The equation of state of the Hubbard model on the two-leg ladder with flux π

Spin-½ electrons move on an infinite one-dimensional lattice with sites A and B in each cell. Each cell's bonds, with the far end's cell offset in brackets, are of two types:
  α: A–A(1), with t = 1; B–B(1), with t = −1
  β (rungs): A–B, with t = 0.7
Each site has three bonds.

  H = −Σ_bonds t T_ij + Σ_sites U d_i,

with T_ij = Σ_σ (c†_iσ c_jσ + h.c.), n_i = n_i↑ + n_i↓ and d_i = n_i↑ n_i↓. Here U = 8. Let e(n) be the ground-state energy per site at n electrons per site. What do bounds on it prove about the chemical potential, the charge gap at n = 1 and phase separation?

Bounds are rounded outwards (lower ones down, upper ones up), and the lines' intercepts down; a tiny safety margin can shift even round values. Percentages come from the printed numbers.

Lower bounds come from Anderson's argument. In a symmetry-averaged state equivalent terms have equal means, so one cell of H − μ Σ n_i has the same mean as any cluster operator h with the same total coefficient for each type of term. That mean is at least the lowest level of h over all particle numbers. All sites are equivalent. Symmetries may change signs of c, so within a type a hopping on a bond of opposite t counts with a minus sign. The coefficients are optimized on the sites A0 A1 B1 A2, and then on A0 B0 A1 B1 A2 B2 A3 B3, there with T_ij and S_i·S_j allowed on further pairs (S_i the spin at i), in 7 s a point. Sites are named by position, so B1 is site B of cell 1. Upper bounds are from matrix-product states of bond dimension up to 56. The gap between the two is given relative to the energy that the upper bound gains over uncorrelated sites, filled at random so as to minimize just the on-site terms.

At n = 1, with sites numbered from 1 as listed, the coefficients on four sites, at μ = 4, round to
  h = −2(T_12 + T_24)/2 − 0.7 T_23 + 2.54(d_1 + d_4)/2 + 13.56 d_2 − 0.1 d_3 − 1.27(n_1 + n_4)/2 − 6.78 n_2 + 0.05 n_3.
With 0, 1, 2, … electrons the lowest levels are about 0.00, −7.15, −8.55, −9.023, −9.025, −9.023, −8.55, −7.15, 0.00. The proved minimum gives e ≥ [−9.0250 + 4 × 2]/2 ≥ −0.513.

The table's other lower bounds, including all those on 8 sites, come from separate certificates that are not shown. Unless stated otherwise, what follows uses the better lower bound in each row. Each certificate holds at every density, as a line of slope μ below e(n).
n | lower bound, 4 sites | lower bound, 8 sites | upper bound | uncorrelated sites | gap | the better bound's line
1/6 | −0.451 | −0.354 | −0.339 | 0 | 4.4% | −0.001 − 2.119n
1/4 | −0.676 | −0.530 | −0.485 | 0 | 9.3% | −0.123 − 1.629n
1/3 | −0.824 | −0.652 | −0.610 | 0 | 6.9% | −0.188 − 1.393n
1/2 | −1.098 | −0.863 | −0.778 | 0 | 11% | −0.446 − 0.835n
2/3 | −1.053 | −0.869 | −0.792 | 0 | 9.7% | −1.046 + 0.265n
3/4 | −0.981 | −0.838 | −0.746 | 0 | 12% | −1.264 + 0.567n
1 | −0.513 | −0.433 | −0.390 | 0 | 11% | −4.289 + 3.856n
7/6 | 0.471 | 0.585 | 0.668 | 1.333 | 12% | −7.337 + 6.79n
5/4 | 1.019 | 1.162 | 1.254 | 2.000 | 12% | −8.093 + 7.404n
Exactly, e(0) = 0 and e(2) = 8.

Since e is convex, its slopes on either side of n lie between those of any chords to a lower and a higher density. The best chords give:
  n = 1/6: μ ≥ (−0.354 − 0)/(1/6) ≥ −2.13 and μ ≤ (−0.485 + 0.354)/(1/12) ≤ −1.57
  n = 1/4: μ ≥ (−0.530 − 0)/0.25 ≥ −2.12 and μ ≤ (−0.778 + 0.530)/0.25 ≤ −0.99
  n = 1/3: μ ≥ (−0.652 + 0.339)/(1/6) ≥ −1.88 and μ ≤ (−0.778 + 0.652)/(1/6) ≤ −0.75
  n = 1/2: μ ≥ (−0.863 + 0.485)/0.25 ≥ −1.52 and μ ≤ (−0.792 + 0.863)/(1/6) ≤ 0.43
  n = 2/3: μ ≥ (−0.869 + 0.778)/(1/6) ≥ −0.55 and μ ≤ (−0.390 + 0.869)/(1/3) ≤ 1.44
  n = 3/4: μ ≥ (−0.838 + 0.778)/0.25 ≥ −0.24 and μ ≤ (−0.390 + 0.838)/0.25 ≤ 1.80
  n = 1: μ ≥ (−0.433 + 0.746)/0.25 ≥ 1.25 and μ ≤ (0.668 + 0.433)/(1/6) ≤ 6.61
  n = 7/6: μ ≥ (0.585 + 0.390)/(1/6) ≥ 5.85 and μ ≤ (1.254 − 0.585)/(1/12) ≤ 8.03
  n = 5/4: μ ≥ (1.162 + 0.390)/0.25 ≥ 6.20 and μ ≤ (8 − 1.162)/0.75 ≤ 9.12
The charge gap at n = 1, the jump of the slope, is at most 6.61 − 1.25 = 5.36. Chords cannot show that it is positive.

If two densities coexist, e is linear between them. That rules out these pairs, and any that enclose them:
  0 and 1/3: mixed with weights 1/2 and 1/2, they have energy at least −0.326, but e(1/6) ≤ −0.339;
  1/6 and 1/2: mixed with weights 3/4 and 1/4, they have energy at least −0.482, but e(1/4) ≤ −0.485;
  1/3 and 2/3: mixed with weights 1/2 and 1/2, they have energy at least −0.761, but e(1/2) ≤ −0.778;
  1/2 and 1: mixed with weights 1/2 and 1/2, they have energy at least −0.648, but e(3/4) ≤ −0.746;
  3/4 and 7/6: mixed with weights 2/5 and 3/5, they have energy at least 0.015, but e(1) ≤ −0.390;
  7/6 and 2: mixed with weights 9/10 and 1/10, they have energy at least 1.326, but e(5/4) ≤ 1.254.

At a given μ the density minimizes e − μn. A line a + sn and a trial value Φ of e − μn then require a + (s − μ)n ≤ Φ.
  At μ = 0 the state with n = 2/3 reaches −0.792, so n ≥ (−0.792 + 0.188)/(−1.393) ≥ 0.43 and n ≤ (−0.792 + 1.264)/0.567 ≤ 0.84.
  At μ = 1.5 the state with n = 1 reaches −1.890, so n ≥ (−1.890 + 1.046)/(0.265 − 1.5) ≥ 0.68 and n ≤ (−1.890 + 4.289)/(3.856 − 1.5) ≤ 1.02.
  At μ = 3.5 the state with n = 1 reaches −3.890, so n ≥ (−3.890 + 1.264)/(0.567 − 3.5) ≥ 0.89 and n ≤ (−3.890 + 7.337)/(6.79 − 3.5) ≤ 1.05.
  At μ = 5.5 the state with n = 1 reaches −5.890, so n ≥ (−5.890 + 4.289)/(3.856 − 5.5) ≥ 0.97 and n ≤ (−5.890 + 7.337)/(6.79 − 5.5) ≤ 1.13.